H₂⁺ at a bond length of 4 in a spheroidal cavity, lowest πu state: a lower bound from the local energy, built term by term

An electron moves around two fixed nuclei on the z axis: A, of charge 1, at z = −2, and B, of charge 1, at z = 2. Its distances are a from A and b from B. A hard wall confines it to a + b ≤ 8. E is the lowest level with angular momentum 1 about the z axis. In atomic units, without the constant Coulomb energy between A and B,
  H = −∇²/2 + V, with V = −1/a − 1/b.
A large variational calculation gives E ≈ −0.005453 (computed). The task is to prove a lower bound without a basis set.

The configurations are |a − b| ≤ 4 ≤ a + b ≤ 8. Let c = (a² + b² − 16)/(2ab), the cosine of the angle between the directions to A and B. The lowest state is unique and has no nodes beyond those that its symmetry forces, so it is χ times a function of a and b that is symmetric in a and b, where χ = x + iy. As ∇²χ = 0, ∇²(χf) = χΔf, where Δf = ∇²f + 2∇χ·∇f/χ. Then
  |∇a|² = 1, |∇b|² = 1, ∇a·∇b = c, Δa = 4/a, Δb = 4/b.

The local energy of φ = χ exp(−S) is
  W = Hφ/φ = V + ΔS/2 − |∇S|²/2.
For any state ψ of this form, integration by parts gives ⟨ψ|H − W|ψ⟩ = ∫|∇ψ − ψ∇φ/φ|²/2 ≥ 0, so E ≥ inf W (Barta's inequality). Here S must be finite inside the region. It may have cusps, but no kink across a surface, which would add a delta function to W. W is concave in the coefficients of S, so optimizing them is a convex problem with one constraint for each configuration, and only a few constraints are active. Adding a multiple of f to S changes W at the rate Δf/2 − ∇S·∇f. It can raise the best bound by at most its coefficient times the sum of these rates, weighted by the active constraints' Lagrange multipliers. Limits are for ε → 0⁺. Where W diverges, the constraint is that its leading coefficient is not negative, and the rates are those of that coefficient. The rates use the printed coefficients. Multipliers and optimized values are only computed. The multipliers add up to 1, apart from those where W diverges, and negligible ones are left out. “Proved” means that W ≥ the bound, with its denominators cleared, was verified rigorously for all configurations by Bernstein subdivision. Proved bounds are rounded down, and the gaps and their percentages come from the bounds and E as printed.

Start with S = α(a + b) + β ln(8 − a − b), for which
  W = (2α − 1)/a + (2α − 1)/b − 2β/(a(8 − a − b)) − 2β/(b(8 − a − b)) − β/(8 − a − b)² − βc/(8 − a − b)² − (α − β/(8 − a − b))² − c(α − β/(8 − a − b))².
With β = −1 and α = 0.28, E ≥ −0.05 is proved, which leaves a gap of 0.045 to the computed E.
At the optimum, the active constraints are:
  (1) a = 4.83, b = 0.83 (on the axis, on the side of B): multiplier 1
  (2) a = 6 − ε, b = 2 − ε (at the wall, on the axis, on the side of B): ε²W → −β²/2 − β/2, multiplier 0.73
Constraint (1) lies on a = 4 + b, where
  W = (2α − 1)/b − β/(b(2 − b)) − β/((2 − b)(4 + b)) − β/(2(2 − b)²) + (2α − 1)/(4 + b) − (2α − β/(2 − b))²/2.

Each new term comes from a scan of simple ones, with constants sized from the variational wave function. Every candidate in turn is added, with all the coefficients roughly optimized, and one is picked by how much of the gap it closes, with a penalty for a long Δf. The other candidates shown are sampled afterwards, favouring those that gain, but leaving out any that beat it or nearly tie. Pairs of the candidates shown are tried too, though some may be skipped. A pair is kept only if it looks clearly better than those tried that include the term picked and have no tiny coefficient. The search also tries dropping a term that it added earlier, or changing any constant in it. These tries are reported only when they are adopted.

Round 1. About 35 candidates are tried for a term γf, including these:
  f = ab/(a + b), Δf = −4(8ab − a⁴ − a³b − ab³ − b⁴)/(ab(a + b)³).
  f = (a + b)², Δf = 20 + 8a/b + 8b/a + 4c.
  f = b/(10 + a) + a/(10 + b), Δf = 4/(b(10 + a)) − 4b/(a(10 + a)²) − 2c/(10 + a)² + 2b/(10 + a)³ + 4/(a(10 + b)) − 4a/(b(10 + b)²) − 2c/(10 + b)² + 2a/(10 + b)³.
  f = a²/(10 + a) + b²/(10 + b), Δf = 10/(10 + a) − 8a/(10 + a)² + 2a²/(10 + a)³ + 10/(10 + b) − 8b/(10 + b)² + 2b²/(10 + b)³.
With all the coefficients optimized again:
  f | rates at (1), (2) | weighted sum | best γ | bound
  ab/(a + b) | 0.61, 0 | 0.61 | 0.036 | −0.028
  (a + b)² | 3.9, 0 | 3.9 | 0.0094 | −0.013
  b/(10 + a) + a/(10 + b) | −0.072, 0 | −0.072 | −0.36 | −0.026
  a²/(10 + a) + b²/(10 + b) | −0.29, 0 | −0.29 | −0.067 | −0.032
Keep (a + b)², so that S = α(a + b) + β ln(8 − a − b) + γ(a + b)².
With γ = 0.0094, β = −1 and α = 0.175, E ≥ −0.0131 is proved, which leaves a gap of 0.0076.
At the optimum, the active constraints are:
  (1) a = 5.05, b = 1.05 (on the axis, on the side of B): multiplier 1
  (2) a = 6 − ε, b = 2 − ε (at the wall, on the axis, on the side of B): ε²W → −β²/2 − β/2, multiplier 0.58
  (3) a = 4 + ε, b = ε (at B): εW → 2α − β/2 + 16γ − 1, multiplier 0.48

Round 2. About 30 candidates are tried for a term δf, including these:
  f = ab/(20 + ab), Δf = −20(320 − 100a² − 16ab − 100b² − a³b − ab³)/(ab(20 + ab)³).
  f = ln(10 + ab), Δf = 4a/(b(10 + ab)) + 4b/(a(10 + ab)) + 2c/(10 + ab) − a²/(10 + ab)² − b²/(10 + ab)² − 2abc/(10 + ab)².
  f = ln(20 + ab), Δf = 4a/(b(20 + ab)) + 4b/(a(20 + ab)) + 2c/(20 + ab) − a²/(20 + ab)² − b²/(20 + ab)² − 2abc/(20 + ab)².
  f = ln(50 + a² + b²), Δf = 4(266 + 3a² + 3b²)/(50 + a² + b²)².
  f = ln(5 + a² + b²), Δf = 4(41 + 3a² + 3b²)/(5 + a² + b²)².
With all the coefficients optimized again:
  f | rates at (1), (2), (3) | weighted sum | best δ | bound
  ab/(20 + ab) | −0.012, 0, 0.4 | 0.18 | 0.062 | −0.0073
  ln(10 + ab) | −0.0089, 0, 0.8 | 0.38 | 0.029 | −0.0071
  ln(20 + ab) | 0.014, 0, 0.4 | 0.21 | 0.042 | −0.0068
  ln(50 + a² + b²) | −0.14, 0, 0 | −0.14 | −0.056 | −0.0066
  ln(5 + a² + b²) | −0.39, 0, 0 | −0.39 | −0.024 | −0.0084
Keep ln(50 + a² + b²), so that S = α(a + b) + β ln(8 − a − b) + γ(a + b)² + δ ln(50 + a² + b²).
With δ = −0.056, γ = 0.00987, β = −1 and α = 0.1726, E ≥ −0.00662 is proved, which leaves a gap of 0.0012.
At the optimum, the active constraints are:
  (1) a = 3.01, b = 3.01 (in the midplane): multiplier 0.45
  (2) a = 2.1, b = 2.1 (in the midplane): multiplier 0.31
  (3) a = 5.15, b = 1.15 (on the axis, on the side of B): multiplier 0.24
  (4) a = 6 − ε, b = 2 − ε (at the wall, on the axis, on the side of B): ε²W → −β²/2 − β/2, multiplier 0.28

Round 3. About 17 candidates are tried for a term ηf, including these:
  f = 1/(a² + b²), Δf = −4(32 + a² + b²)/(a² + b²)³.
  f = b/(3 + a) + a/(3 + b), Δf = 4/(b(3 + a)) − 4b/(a(3 + a)²) − 2c/(3 + a)² + 2b/(3 + a)³ + 4/(a(3 + b)) − 4a/(b(3 + b)²) − 2c/(3 + b)² + 2a/(3 + b)³.
  f = ln(10 + (a − b)²), Δf = 8(a − b)/(a(10 + (a − b)²)) − 8(a − b)/(b(10 + (a − b)²)) + 4(1 − c)/(10 + (a − b)²) + 8(a − b)²(c − 1)/(10 + (a − b)²)².
  f = ln(3 + a²) + ln(3 + b²), Δf = 10/(3 + a²) − 4a²/(3 + a²)² + 10/(3 + b²) − 4b²/(3 + b²)².
  f = (a − b)⁶, Δf = 24(a − b)⁵/a − 24(a − b)⁵/b + 60(1 − c)(a − b)⁴.
  f = ln(2 + ab), Δf = 4a/(b(2 + ab)) + 4b/(a(2 + ab)) + 2c/(2 + ab) − a²/(2 + ab)² − b²/(2 + ab)² − 2abc/(2 + ab)².
  f = ln(10 + a²) + ln(10 + b²), Δf = 10/(10 + a²) − 4a²/(10 + a²)² + 10/(10 + b²) − 4b²/(10 + b²)².
With all the coefficients optimized again:
  f | rates at (1), (2), (3), (4) | weighted sum | best η | bound
  1/(a² + b²) | 0.016, −0.11, 0.023, 0 | −0.021 | −0.018 | −0.00632
  b/(3 + a) + a/(3 + b) | −0.015, 0.29, −0.30, 0 | 0.011 | 0.0075 | −0.00652
  ln(10 + (a − b)²) | 0.18, 0.36, −0.42, 0 | 0.092 | 0.0019 | −0.00650
  ln(3 + a²) + ln(3 + b²) | −0.30, 0.92, −0.43, 0 | 0.047 | 0.0016 | −0.00653
  (a − b)⁶ | 0, 0, −8300, 0 | −2000 | −0.000000082 | −0.00652
  ln(2 + ab) | −0.19, 0.41, −0.40, 0 | −0.054 | −0.00097 | −0.00655
  ln(10 + a²) + ln(10 + b²) | −0.13, 0.55, −0.34, 0 | 0.030 | 0.0038 | −0.00650
Keep 1/(a² + b²), so that S = α(a + b) + β ln(8 − a − b) + γ(a + b)² + δ ln(50 + a² + b²) + η/(a² + b²).
With η = −0.02, δ = −0.052, γ = 0.01005, β = −1 and α = 0.16984, E ≥ −0.00633 is proved, which leaves a gap of 0.00088.

So far, S = 0.16984(a + b) − ln(8 − a − b) + 0.01005(a + b)² − 0.052 ln(50 + a² + b²) − 0.02/(a² + b²)
gives E ≥ −0.00633. The gap is 2.0% of the first one. Optimized, all the terms give −0.00632, and leaving out one that was added earlier would give:
  without (a + b)²: −0.0244
  without ln(50 + a² + b²): −0.0113

The search went further. Those steps are left out, as each gained little or was not proved, but they did lead to a better bound. The best one proved is E ≥ −0.00625, which leaves a gap of 0.00080, and comes from
  S = 0.1682(a + b) − ln(8 − a − b) + 0.0104(a + b)² − 0.06 ln(50 + a² + b²) − 0.07/(a² + b²) − 0.008(ln(10 + a²) + ln(10 + b²)).